A relativistic kinetic energy with a cubic-plus-quartic potential in three dimensions

(a) A particle in three dimensions has H = √(p² + M²) + V with M = 1/2 and V = r⁴ + r³/2 (ħ = c = 1). Enclose its lowest energy E₀.
(b) As in (a), with M = 2.

Bounds are rounded outwards (lower ones down, upper ones up), and Kato's constant is rounded down. Gaps and percentages come from the rounded numbers as printed.

(a) As e^(−t|p|) preserves positivity, Barta's |p| ≥ (|p|φ)/φ holds for φ > 0. On the Poisson kernel b(b² + r²)^(−2), and on its integral over b, |p| acts as −∂/∂b. By Cauchy–Schwarz, √(p² + M²) ≥ k|p| + M√(1 − k²) for 0 ≤ k ≤ 1.

Kato's inequality has the constant 2/π > 5/8 here, so |p| ≥ (5/8)/r. With k = 12/13 and U = V + (12/13)((5/8)/r),
  r(U − 7/6) = r⁵ + r⁴/2 − 7r/6 + 15/26 = r(r − 2/3)²(r² + 11r/6 + 2) + (50/27)(r − 111/200)² + 203/31200 ≥ 0
so E₀ ≥ 7/6 + 5/26 = 53/39 > 1.35.

φ = (4/9 + r²)^(−1) gives |p| ≥ (4/3)/(4/9 + r²). With k = 24/25 and U = V + (24/25)((4/3)/(4/9 + r²)),
  (9r² + 4)(U − 7/4) = 9r⁶ + 9r⁵/2 + 4r⁴ + 2r³ − 63r²/4 + 113/25 = r(r − 2/3)²(9r³ + 33r²/2 + 22r + 24) + (233/36)(r − 192/233)² + 729/5825 ≥ 0
so E₀ ≥ 7/4 + 7/50 = 189/100 = 1.89.

φ = (36/25 + r²)^(−2) gives |p| ≥ (18/5 − 5r²/6)/(36/25 + r²). With k = 24/25 and U = V + (24/25)((18/5 − 5r²/6)/(36/25 + r²)),
  (25r² + 36)(U − 59/30) = 25r⁶ + 25r⁵/2 + 36r⁴ + 18r³ − 415r²/6 + 78/5 = (r − 2/3)²(25r⁴ + 275r³/6 + 813r²/10 + 1053r/10 + 351/10) + 47r⁴/10 + 197r³/270 ≥ 0
so E₀ ≥ 59/30 + 7/50 = 158/75 > 2.10.

Upper bound. The state ψ = e^(−a²r²/2) has ⟨H⟩ ≤ √(3a²/2 + 1/4) + 15/(4a⁴) + 2/(√π·a³), by concavity of the root. That is least near a = 1.77, and a = 5/3 gives E₀ ≤ √159/6 + 243/500 + 54/(125√π) < 2.84.

So 2.10 ≤ E₀ ≤ 2.84, a gap of 34% of the height above M + min V (2.15). Numerically (uncertified) E₀ ≈ 2.650. On the same scale the lower bounds 1.35, 1.89 and 2.10 miss it by 60%, 35% and 26%, and the upper by 8.8%.

(b) Kato's inequality has the constant 2/π > 5/8 here, so |p| ≥ (5/8)/r. With k = 3/5 and U = V + (3/5)((5/8)/r),
  r(U − 4/5) = r⁵ + r⁴/2 − 4r/5 + 3/8 = (r − 1/2)²(r³ + 3r²/2 + 5r/4 + 3/8) + (1/2)(r − 3/4)² + r/80 ≥ 0
so E₀ ≥ 4/5 + 8/5 = 12/5 = 2.4.

φ = (1/4 + r²)^(−1) gives |p| ≥ 1/(1/4 + r²). With k = 3/5 and U = V + (3/5)(1/(1/4 + r²)),
  (4r² + 1)(U − 6/5) = 4r⁶ + 2r⁵ + r⁴ + r³/2 − 24r²/5 + 6/5 = (r − 2/3)²(4r⁴ + 22r³/3 + 9r² + 499r/54 + 251/810) + (289/90)(r − 88/153)² ≥ 0
so E₀ ≥ 6/5 + 8/5 = 14/5 = 2.8.

φ = (25/36 + r²)^(−2) gives |p| ≥ (5/2 − 6r²/5)/(25/36 + r²). With k = 3/5 and U = V + (3/5)((5/2 − 6r²/5)/(25/36 + r²)),
  (36r² + 25)(U − 34/25) = 36r⁶ + 18r⁵ + 25r⁴ + 25r³/2 − 1872r²/25 + 20 = r(r − 2/3)²(36r³ + 66r² + 97r + 225/2) + (125/4)(r − 4/5)² + 683r²/900 ≥ 0
so E₀ ≥ 34/25 + 8/5 = 74/25 = 2.96.

Upper bound. The state ψ = e^(−a²r²/2) has ⟨H⟩ ≤ √(3a²/2 + 4) + 15/(4a⁴) + 2/(√π·a³), by concavity of the root. That is least near a = 1.87, and a = 9/5 gives E₀ ≤ √886/10 + 3125/8748 + 250/(729√π) < 3.53.

So 2.96 ≤ E₀ ≤ 3.53, a gap of 40% of the height above M + min V (1.44). Numerically (uncertified) E₀ ≈ 3.442. On the same scale the lower bounds 2.40, 2.80 and 2.96 miss it by 72%, 45% and 33%, and the upper by 6.1%.